Ising model on the pyrochlore lattice, with J₁, J₃, J₃′ and h

The infinite pyrochlore lattice has sites (0,0,0), (1,1,0), (1,0,1), (0,1,1), repeated with periods (2,2,0), (2,0,2) and (0,2,2), with metric R² = x² + y² + z². Each site has a spin σ = ±1, and H = Σ J σᵢσⱼ − Σ h σᵢ, counting each pair once, with couplings labelled by symmetry class.

class | R² | example | pairs per site
1 | 2 | (0,0,0) to (1,1,0) | 3
3 | 8 | (0,0,0) to (−2,2,0), no site at its midpoint | 3
3′ | 8 | (0,0,0) to (2,2,0), a site at its midpoint | 3

Bound the ground-state energy per site, E₀, for (J₁, J₃, J₃′, h) = (−4, 3, 3, 19), (3, 2, −1, 22), (4, 1, −1, 2), (−6, 3, 4, 1), (3, 1, 1, 1), (3, 1, 1, 11), (3, −2, 1, 9), (5, −1, 4, 1) and (4, −3, 2, 26).

With spatial averages M = ⟨σ⟩ and C = ⟨σᵢσⱼ⟩, the energy per site is E = 3J₁C₁ + 3J₃C₃ + 3J₃′C₃′ − hM. An inequality that holds in every state of a small cluster can be averaged over all the cluster's symmetry images. That makes it a linear constraint on these moments in any configuration, periodic or not. Below, a, b, c, … are the values on a cluster's sites, in order, and brackets give the classes of their pairs. Each step adds a constraint that the last optimum violates, and minimizes E again. The steps were picked from a wider search, with the final certificate known.

For (−4, 3, 3, 19), E = −19M − 12C₁ + 9C₃ + 9C₃′. Term by term, E ≥ −49 at the moments (M, C₁, C₃, C₃′) = (1, 1, −1, −1).
On the pair a (0,0,0), b (2,2,0) [in class 3′], L₁ = ⟨(1−a)(1−b)⟩ = 1 − 2M + C₃′ ≥ 0. It was −2 at the last optimum; now linear programming gives E ≥ −31 at (1, 1, −1, 1).
On (0,0,0), (−2,2,0) [in class 3], L₂ = ⟨(1−a)(1−b)⟩ = 1 − 2M + C₃ ≥ 0. It was −2; now E ≥ −30 at (0, 1, −1, −1).
On the straight row a (0,0,0), b (1,1,0), c (2,2,0) [ab, bc in class 1; ac in 3′], ⟨(a−b+c)²⟩ = 3 − 4C₁ + 2C₃′ ≥ 1, as the sum is odd, so L₃ = 1 − 2C₁ + C₃′ ≥ 0. It was −2; now E ≥ −18 at (0, 0, −1, −1).
On (0,0,0), (−2,2,0), (−2,0,2) [all pairs in class 3], (a+b+c)² ≥ 1 gives L₄ = 1 + 3C₃ ≥ 0. It was −2; now E ≥ −49/3 at (1/3, 1/3, −1/3, −1/3).
On the regular tetrahedron a (0,0,0), b (2,2,0), c (2,0,2), d (0,2,2) [bc, bd, cd in 3; ab, ac, ad in 3′], ⟨(a+b+c+d−1)²⟩ = 5 − 8M + 6C₃ + 6C₃′ ≥ 1, so L₅ = 2 − 4M + 3C₃ + 3C₃′ ≥ 0. It was −4/3; now E ≥ −31/2 at (1/2, 1/2, 0, 0).
The certificate is E + 31/2 = (9/8)L₁ + (57/8)L₂ + 6L₃ + (5/8)L₅, in which no term is negative. From above, a search of periodic cells suggests σ = −1 only at (0,0,0), (3,3,0), (3,0,3), (0,3,3), with periods (4,0,0), (0,4,0), (0,0,4) (16-site cell). Per cell 12 of 48, 24 of 48 and 24 of 48 pairs are antiparallel, which matches the optimum, so E₀ = −31/2.
Relative to the ordering energy (a uniformly random configuration’s energy minus this one’s), 31/2, the gap went 216%, 100%, 94%, 16%, 5.4%, 0, and dropping one constraint reopens it to 9.7% (L₁), 61% (L₂), 39% (L₃) or 5.4% (L₅). For general couplings the multipliers are (3J₁ − 18J₃ + 6J₃′ + 3h)/8 on L₁, (6J₃ + 3h − 9J₁ − 18J₃′)/8 on L₂, −3J₁/2 on L₃ and (3J₁ + 6J₃ + 6J₃′ − h)/8 on L₅. Varying J₃ alone, the proof holds for 13/6 ≤ J₃ ≤ 7/2. Below 13/6 the structure is beaten by σ = +1 everywhere, with moments (1, 1, 1, 1).

For (3, 2, −1, 22), E = −22M + 9C₁ + 6C₃ − 3C₃′. With L₁ to L₅, E ≥ −28 at (1, −1, 1, 1).
On (0,0,0), (1,1,0) [in class 1], L₆ = ⟨(1−a)(1−b)⟩ = 1 − 2M + C₁ ≥ 0. It was −2; now E ≥ −46/3 at (1/3, −1/3, −1/3, 1).
On (0,0,0), (2,2,0), (2,0,2) [bc in 3; ab, ac in 3′], (b+c−a)² ≥ 1 gives L₇ = 1 + C₃ − 2C₃′ ≥ 0. It was −4/3; now E ≥ −40/3 at (1/3, −1/3, −1/3, 1/3).
On the regular tetrahedron a (0,0,0), b (1,1,0), c (1,0,1), d (0,1,1) [all pairs in class 1], ⟨(a+b+c+d−1)²⟩ = 5 − 8M + 12C₁ ≥ 1, so L₈ = 1 − 2M + 3C₁ ≥ 0. It was −2/3; now E ≥ −25/2 at (1/2, 0, 0, 1/2).
On the sites of L₅, ⟨(b+c+d−a−1)²⟩ = 5 − 4M + 6C₃ − 6C₃′ ≥ 1, so L₉ = 2 − 2M + 3C₃ − 3C₃′ ≥ 0. It was −1/2; now E ≥ −12 at (1/2, 0, 0, 1/3).
The certificate is E + 12 = 3L₂ + 6L₆ + L₈ + L₉. Take σ = −1 only at (0,1,−3), (1,3,−2), (3,0,−1), (−2,1,−1), (1,−3,0), (−4,0,0), (0,0,0), (5,1,0), (2,2,0), (2,6,0), (−1,−2,1), (2,−1,1), (−2,3,1), (1,4,1), (1,8,1), (−1,1,2), (−4,2,2), (4,2,2), (−1,5,2), (0,−1,3), (3,0,3), (1,2,3), (2,5,3), (3,3,4), (0,4,4), (0,1,5), (1,0,9), with periods (4,4,−4), (6,0,6), (0,6,6) (108-site cell). Per cell 162 of 324, 162 of 324 and 114 of 324 pairs are antiparallel, and the moments are (1/2, 0, 0, 8/27), so −12 ≤ E₀ ≤ −107/9. The gap, 1/9, comes from L₉ = 1/9. The search did not close it.
Relative to the ordering energy, 107/9, the gap went 136%, 29%, 12%, 5.1%, 0.93%, and dropping one constraint widens it to 5.1% (L₂), 35% (L₆), 6.5% (L₈) or 5.1% (L₉). The simpler choice of σ = −1 only at (0,0,0), (1,5,0), (5,0,1), (3,2,1), (1,3,2), (2,1,3), (0,1,5), with periods (4,−2,2), (2,4,−2), (−2,2,4) (28-site cell) has moments (1/2, 0, 0, 2/7), so the certificate's nonzero term is L₉ = 1/7, and it lies 1/7 above the lower bound.

For (4, 1, −1, 2), E = −2M + 12C₁ + 3C₃ − 3C₃′. With L₁ to L₉, E ≥ −12 at (−1, −1, −1/3, 1/3).
On (0,0,0), (1,1,0), (1,0,1) [all pairs in class 1], (a+b+c)² ≥ 1 gives L₁₀ = 1 + 3C₁ ≥ 0. It was −2; now E ≥ −6 at (0, −1/3, −1/3, 1/3).
The certificate is E + 6 = (1/2)L₄ + (3/2)L₇ + L₈ + 3L₁₀. Take σ = −1 only at (0,0,0), (1,5,0), (1,0,1), (3,2,1), (2,3,1), (0,5,1), (0,2,2), (1,3,2), with periods (2,0,2), (2,4,−2), (−2,4,2) (16-site cell). Per cell 32 of 48, 32 of 48 and 16 of 48 pairs are antiparallel, which matches the optimum, so E₀ = −6.
Relative to the ordering energy, 6, the gap went 100%, 0, and dropping one constraint reopens it to 100% (L₁₀). Dropping just L₄, L₇ or L₈ costs nothing. As M = −(1/2)L₈ + (1/2)L₁₀, any configuration within ε of E₀ has −(1/2)ε ≤ M ≤ (1/6)ε.

For (−6, 3, 4, 1), E = −M − 18C₁ + 9C₃ + 12C₃′. With L₁ to L₁₀, E ≥ −29/2 at (−1/2, 0, −1/3, −1).
On the sites of L₇, (a+b+c)² ≥ 1 gives L₁₁ = 1 + C₃ + 2C₃′ ≥ 0. It was −4/3; now E ≥ −13 at (0, 1/3, −1/3, −1/3).
The certificate is E + 13 = 9L₃ + (19/8)L₄ + (1/4)L₅ + (9/8)L₁₁. Take σ = −1 only where y ≡ 0, 3 mod 4 (8-site cell). Per cell 8 of 24, 16 of 24 and 16 of 24 pairs are antiparallel, which matches the optimum, so E₀ = −13.
Relative to the ordering energy, 13, the gap went 12%, 0, and dropping one constraint reopens it to 92% (L₃), 35% (L₄), 2.6% (L₅) or 12% (L₁₁). For general couplings the multipliers are −3J₁/2 on L₃, (8J₃ − 2J₁ − 4J₃′ − h)/8 on L₄, h/4 on L₅ and (6J₁ + 12J₃′ − 3h)/8 on L₁₁. Varying J₃′ alone, the proof holds for 13/4 ≤ J₃′ ≤ 35/4.

For (3, 1, 1, 1), E = −M + 9C₁ + 3C₃ + 3C₃′. With L₁ to L₁₁, E ≥ −5 at (0, −1/3, −1/3, −1/3).
The certificate is E + 5 = (3/8)L₄ + (1/4)L₅ + 3L₁₀ + (9/8)L₁₁. Take σ = −1 only where 2x + y ≡ 0, 3 mod 4 (8-site cell). Per cell 16 of 24, 16 of 24 and 16 of 24 pairs are antiparallel, which matches the optimum, so E₀ = −5.
Relative to the ordering energy, 5, dropping one constraint reopens the gap to 12% (L₄), 100% (L₁₀) or 30% (L₁₁). Dropping just L₅ costs nothing. The simpler choice of σ = −1 only where z ≡ 0 mod 2 (4-site cell) has moments (0, −1/3, 1, 1), so the certificate's nonzero terms are L₄ = 4, L₅ = 8 and L₁₁ = 4, and it lies (3/8)·4 + (1/4)·8 + (9/8)·4 = 8 above the lower bound.

For (3, 1, 1, 11), E = −11M + 9C₁ + 3C₃ + 3C₃′. With L₁ to L₁₁, E ≥ −11/2 at (1/2, 0, 0, 0).
The certificate is E + 11/2 = (3/8)L₁ + (3/8)L₂ + (7/8)L₅ + 3L₈. Take σ = −1 only at (0,0,0), (2,3,1), (3,1,2), (1,2,3), with periods (4,0,0), (0,4,0), (0,0,4) (16-site cell). Per cell 24 of 48, 24 of 48 and 24 of 48 pairs are antiparallel, which matches the optimum, so E₀ = −11/2.
Relative to the ordering energy, 11/2, dropping one constraint reopens the gap to 21% (L₅) or 33% (L₈). Dropping just L₁ or L₂ costs nothing. For general couplings the multipliers are (6J₃′ + 3h − 6J₁ − 18J₃)/8 on L₁, (6J₃ + 3h − 6J₁ − 18J₃′)/8 on L₂, (2J₁ + 6J₃ + 6J₃′ − h)/8 on L₅ and J₁ on L₈. Varying h alone, the proof holds for 10 ≤ h ≤ 18. Below 10 the structure is beaten by σ = −1 only where 2x + y ≡ 0, 3 mod 4 (8-site cell), with moments (0, −1/3, −1/3, −1/3).

For (3, −2, 1, 9), E = −9M + 9C₁ − 6C₃ + 3C₃′. With L₁ to L₁₁, E ≥ −12 at (0, −1/3, 1, −1).
On the sites of L₃, (a+b+c)² ≥ 1 gives L₁₂ = 1 + 2C₁ + C₃′ ≥ 0. It was −2/3; now E ≥ −57/5 at (1/5, −1/5, 1, −3/5).
On a (0,0,0), b (1,1,0), c (2,2,0), d (0,1,1), e (2,0,2) [ab, ad, bc, bd in 1; be, cd, de in a further class 2, with R² = 6; ce in 3; ac, ae in 3′], ⟨(a+b+2c+d−e−1)²⟩ = 9 − 8M + 10C₁ − 4C₃ + 2C₃′ ≥ 1, so L₁₃ = 4 − 4M + 5C₁ − 2C₃ + C₃′ ≥ 0. It was −2/5; now E ≥ −75/7 at (1/7, −1/7, 1, −5/7).
On a (0,0,0), b (1,1,0), c (2,2,0), d (3,1,2) [ab, bc in 1; cd in 2; bd in 3; ac in 3′; ad in a further class 5, with R² = 14], ⟨(a+b+c−d−1)²⟩ = 5 − 4M + 4C₁ − 2C₃ + 2C₃′ − 2C₂ − 2C₅ ≥ 1, so 2 − 2M + 2C₁ − C₃ + C₃′ − C₂ − C₅ ≥ 0. On a (−1,−1,0), b (0,0,0), c (1,1,0), d (2,0,2) [ab, bc in 1; cd in 2; ac, bd in 3′; ad in 5], ⟨(a+b+c+d−1)²⟩ = 5 − 8M + 4C₁ + 4C₃′ + 2C₂ + 2C₅ ≥ 1, so 2 − 4M + 2C₁ + 2C₃′ + C₂ + C₅ ≥ 0. Adding these two cancels C₂ and C₅ and leaves L₁₄ = 4 − 6M + 4C₁ − C₃ + 3C₃′ ≥ 0. It was −4/7; now E ≥ −21/2 at (1/2, 0, 1, 0).
On a (2,1,−1), b (1,2,−1), c (0,0,0), d (1,1,0), e (2,2,0), f (1,0,1), g (0,1,1), k (2,0,2), add these lines, whose means follow the arrows:
  −2(a + b + c + d + e + f + g) → −14M
  6de + ab + ad + ae + bd + be + cd + cf + cg + df + dg + fg + fk → 18C₁
  −6ek → −6C₃
  ag + bf + ce → 3C₃′
  ac + af + bc + bg + eg − 5dk → 0, in class 2
Over 2⁸ states the least sum is −11, so L₁₅ = 11 − 14M + 18C₁ − 6C₃ + 3C₃′ ≥ 0. It was −2; now E ≥ −39/4 at (1/4, 0, 1, −1/2).
The certificate is E + 39/4 = (3/16)L₁ + (9/16)L₁₄ + (3/8)L₁₅ + (51/16)(1 − C₃). Take σ = −1 only at (1,1,0), (−1,3,0), (1,0,1), (0,1,1), (3,2,1), (2,3,1), (3,1,2), (1,3,2), (0,−1,3), (−1,0,3), (2,1,3), (1,2,3), with periods (4,4,0), (4,0,4), (0,4,4) (32-site cell). Per cell 48 of 96, 0 of 96 and 72 of 96 pairs are antiparallel, which matches the optimum, so E₀ = −39/4.
Relative to the ordering energy, 39/4, the gap went 23%, 17%, 9.9%, 7.7%, 0, and dropping one constraint reopens it to 0.51% (L₁), 1.8% (L₁₄) or 7.7% (L₁₅). As C₁ = −(3/4)L₁ + (1/4)L₁₄ − (1/4)(1 − C₃), any configuration within ε of E₀ has −4ε ≤ C₁ ≤ (4/9)ε.

For (5, −1, 4, 1), E = −M + 15C₁ − 3C₃ + 12C₃′. With L₁ to L₁₅, E ≥ −15 at (0, 0, 1, −1).
The certificate is E + 15 = (1/2)L₁ + (15/2)L₁₂ + 3(1 − C₃) + 4(1 + C₃′). Take σ = −1 only at (0,0,0), (1,1,0), (−2,2,0), (−1,3,0), (1,0,1), (0,1,1), (3,2,1), (2,3,1), (0,−2,2), (−2,0,2), (3,1,2), (1,3,2), (0,−1,3), (−1,0,3), (2,1,3), (1,2,3), with periods (4,4,0), (4,0,4), (0,4,4) (32-site cell). Per cell 48 of 96, 0 of 96 and 96 of 96 pairs are antiparallel, which matches the optimum, so E₀ = −15.
Relative to the ordering energy, 15, dropping one constraint reopens the gap to 31% (L₁₂). Dropping just L₁ costs nothing. For general couplings the multipliers are h/2 on L₁, 3J₁/2 on L₁₂, −3J₃ on (1 − C₃) and (6J₃′ − 3J₁ − h)/2 on (1 + C₃′). Varying J₃ alone, the proof holds for J₃ ≤ 0.

For (4, −3, 2, 26), E = −26M + 12C₁ − 9C₃ + 6C₃′. With L₁ to L₁₅, E ≥ −149/7 at (4/7, 1/7, 1, 1/7).
On the sites of L₁₅, add:
  −4(a + b + c + d + e + f + g) → −28M
  6de + ab + ad + ae + bd + be + cd + cf + cg + df + dg + fg + fk → 18C₁
  −6ek → −6C₃
  ag + bf + ce → 3C₃′
  ac + af + bc + bg + eg − 5dk → 0, in class 2
Over 2⁸ states the least sum is −17, so L₁₆ = 17 − 28M + 18C₁ − 6C₃ + 3C₃′ ≥ 0. It was −2; now E ≥ −421/21 at (3/7, 5/63, 1, −1/7).
On a (−1,0,−1), b (1,2,−1), c (−1,−1,0), d (0,0,0), e (1,1,0), f (2,2,0), g (1,0,1), k (1,−1,2), l (2,0,2), add:
  −3(a + b + c + f + k + l) − 6(d + e + g) → −36M
  2(ac + ad + be + bf + cd + de + dg + ef + eg + gk + gl + kl) → 24C₁
  −2(ab + ck + fl) → −6C₃
  ag + bg + ce + df + dl + ek → 6C₃′
Over 2⁹ states the least sum is −20, so L₁₇ = 10 − 18M + 12C₁ − 3C₃ + 3C₃′ ≥ 0. It was −4/21; now E ≥ −20 at (1/2, 1/6, 1, 0).
The certificate is E + 20 = (15/4)L₁ + (1/2)L₁₆ + (1/4)L₁₇ + (21/4)(1 − C₃). Take σ = −1 only at (1,1,0), (0,1,1), (2,3,1), (1,3,2), with periods (2,0,2), (2,4,−2), (−2,4,2) (16-site cell). Per cell 20 of 48, 0 of 48 and 24 of 48 pairs are antiparallel, which matches the optimum, so E₀ = −20.
Relative to the ordering energy, 20, the gap went 6.4%, 0.24%, 0, and dropping one constraint reopens it to 8.3% (L₁), 1.7% (L₁₆) or 0.24% (L₁₇). As C₃′ = (1/4)L₁ − (1/2)L₁₆ + (3/4)L₁₇ + (3/4)(1 − C₃), any configuration within ε of E₀ has −ε ≤ C₃′ ≤ 3ε.

The searches whose results were kept took 2 s.